⁶⁹Ni in the p3/2–f5/2–p1/2–g9/2 shell model with a surface delta force

⁶⁹Ni is modelled as 13 neutrons outside an inert ⁵⁶Ni core, in the finite basis of the orbits 1p3/2, 0f5/2, 1p1/2 and 0g9/2 at ε = 0, 0.8, 1.1 and 3.5 MeV. They interact only through the surface delta force −4πA δ(Ω₁₂), with all radial integrals set to 1 and A = 0.25 MeV. Bound the ground-state energy E, the lowest of 36,998 levels.

After allowing for any numerical error, bounds are rounded outwards (lower ones down, upper ones up). Gaps come from the printed numbers, and each set of other percentages is rounded to sum to 100%, counting any unlisted rest.

Some diagonal elements of the interaction V, in MeV:
f5/2–f5/2, J = 0, 2, 4: −0.75, −0.17, −0.07
f5/2–p1/2, J = 2, 3: −0.30, 0
f5/2–g9/2, J = 2…7: 0, −0.06, 0, −0.14, 0, −0.37
p1/2–p1/2, J = 0: −0.25
p1/2–g9/2, J = 4, 5: 0, −0.23
g9/2–g9/2, J = 0, 2, 4, 6, 8: −1.25, −0.30, −0.16, −0.09, −0.05
Between J = 0 pairs in p3/2, f5/2, p1/2, g9/2, V ≈ [−0.50, −0.61, −0.35, −0.79; −0.61, −0.75, −0.43, −0.97; −0.35, −0.43, −0.25, −0.56; −0.79, −0.97, −0.56, −1.25].

Average over all determinants of (p3/2)⁴ (f5/2)⁶ (p1/2)² (g9/2)¹. Pair counts times means of the unrounded V are 6·(−0.167) for p3/2–p3/2, 24·(−0.125) for p3/2–f5/2, 8·(−0.125) for p3/2–p1/2, 4·(−0.125) for p3/2–g9/2, 15·(−0.150) for f5/2–f5/2, 12·(−0.125) for f5/2–p1/2, 6·(−0.125) for f5/2–g9/2, 1·(−0.250) for p1/2–p1/2 and 2·(−0.125) for p1/2–g9/2. With Σε = 10.5, this centroid, which E can't exceed, is about 0.00.

H is the sum over 78 pairs of V + (ε₁ + ε₂)/12, whose lowest eigenvalues are at least −2.454 (J = 0⁺), −0.960 (J = 2⁺), −0.351 (J = 4⁺) and −0.243 (J = 3⁻). So E ≥ 78·(−2.454) ≥ −191.42. By Sasaki's bound one pair state holds at most (13 − 1)/2 = 6 pairs, so filling the multiplets gives E ≥ 6·(−2.454) + 30·(−0.960) + 42·(−0.351) ≥ −58.27.

Minimizing ⟨H⟩ over two-body density matrices that obey necessary conditions gives a lower bound. Coupled to good angular momentum, the matrix has 65 entries. D, Q and G require ⟨O†O⟩ ≥ 0 for O = aa, a†a† and a†a, and T1 and T2 require ⟨O†O + OO†⟩ ≥ 0 for a†a†a† and a†a†a, in blocks labelled by the rank and parity of O. Where a row's optimum clearly violates a block not yet imposed, one is named.
conditions | blocks, largest size | E ≥ | gap | violated eigenvalue | time
D | 13, 6 | −191.41 | 6939% | G(1⁺): −8.1 | 30 ms
DQ | 26, 6 | −81.39 | 2938% | G(1⁺): −3.5 | 60 ms
DG | 29, 9 | −2.38 | 65% | Q(0⁺): −0.29 | 0.1 s
DQG | 42, 9 | −1.69 | 40% | T2(5/2⁺): −0.024 | 90 ms
+T1 | 63, 16 | −1.59 | 36% | T2(5/2⁻): −0.014 | 0.2 s
+T2 | 88, 50 | −1.49 | 33% | – | 1 s
From above, Hartree–Fock (90 ms) gives 0.01 and diagonalization in the better parity sector (18,477 states, 1 s) gives −0.59. So −1.49 ≤ E ≤ −0.59 MeV, with the lower bound from the +T2 row, whose own certificate isn't printed. Gaps to that upper bound are shares of 2.75 MeV, the depth of V's lowest eigenvalue.

In the trial state, the DQG certificate's squares make up its gap of 1.10 MeV (G 90%, Q 10%, D under 1%). Of its 16 G blocks, these matter most. Listed, from unrounded values, are the lowest eigenvalue at the DQ optimum, the MeV lost if the block is dropped, its squares' value in the trial state, and the main transitions in its leading square.
block | eigenvalue | loss | value | transitions
(1⁺) | −3.50 | 0.55 | 0.28 | 38% f5/2→p3/2, 22% p3/2→f5/2, 18% f5/2→f5/2
(3⁺) | −3.50 | 0.24 | 0.28 | 29% f5/2→f5/2, 25% p1/2→f5/2, 20% f5/2→p1/2
(3⁻) | −2.90 | 0.10 | 0.03 | 66% g9/2→p3/2, 31% g9/2→f5/2
(2⁻) | −2.90 | 0.10 | 0.02 | 96% g9/2→f5/2
(5⁻) | −2.97 | 0.075 | 0.03 | 47% g9/2→p1/2, 36% g9/2→f5/2, 13% g9/2→p3/2
(4⁻) | −2.97 | 0.048 | 0.02 | 41% g9/2→p1/2, 33% g9/2→p3/2, 23% g9/2→f5/2
(2⁺) | −2.47 | 0.038 | 0.01 | 34% f5/2→p3/2, 20% p3/2→f5/2, 19% p1/2→p3/2

The orbits' occupations (uncertified), and the number of pairs in the fullest J = 0 state, with I the total spin:
optimum | p3/2 | f5/2 | p1/2 | g9/2 | pairs | ⟨I²⟩
DQ | 2.79 | 3.93 | 1.28 | 5.00 | 36.15 | −1028.3
DQG | 3.90 | 5.78 | 1.92 | 1.41 | 1.34 | 0.0
+T1 | 3.89 | 5.73 | 1.89 | 1.49 | 1.46 | 0.0
+T2 | 3.90 | 5.77 | 1.90 | 1.42 | 1.42 | 0.4
Hartree–Fock | 4.00 | 6.00 | 2.00 | 1.00 | 1.00 | 24.8
diagonalization | 3.94 | 5.87 | 1.94 | 1.25 | 1.11 | 24.8
The +T2 optimum is still no state, as an odd number of nucleons has ⟨I²⟩ ≥ 3/4.

The lowest level of each of these spins, with the same H, has these two lower bounds and upper bound:
I | DQG | +T2 | E ≤
1/2 | −1.68 | −1.49 | 0.73
3/2 | −1.66 | −1.45 | 1.73
5/2 | −1.60 | −1.35 | 1.01
7/2 | −1.50 | −1.22 | 2.08
9/2 | −1.37 | −1.04 | −0.59
11/2 | −1.21 | −0.80 | 2.21
13/2 | −1.01 | −0.50 | 2.05
These figures can't order I = 1/2, 3/2, 5/2, 7/2 or 11/2 against I = 9/2. Above the I = 9/2 level, I = 13/2 lies at 0.09 to 3.09 MeV.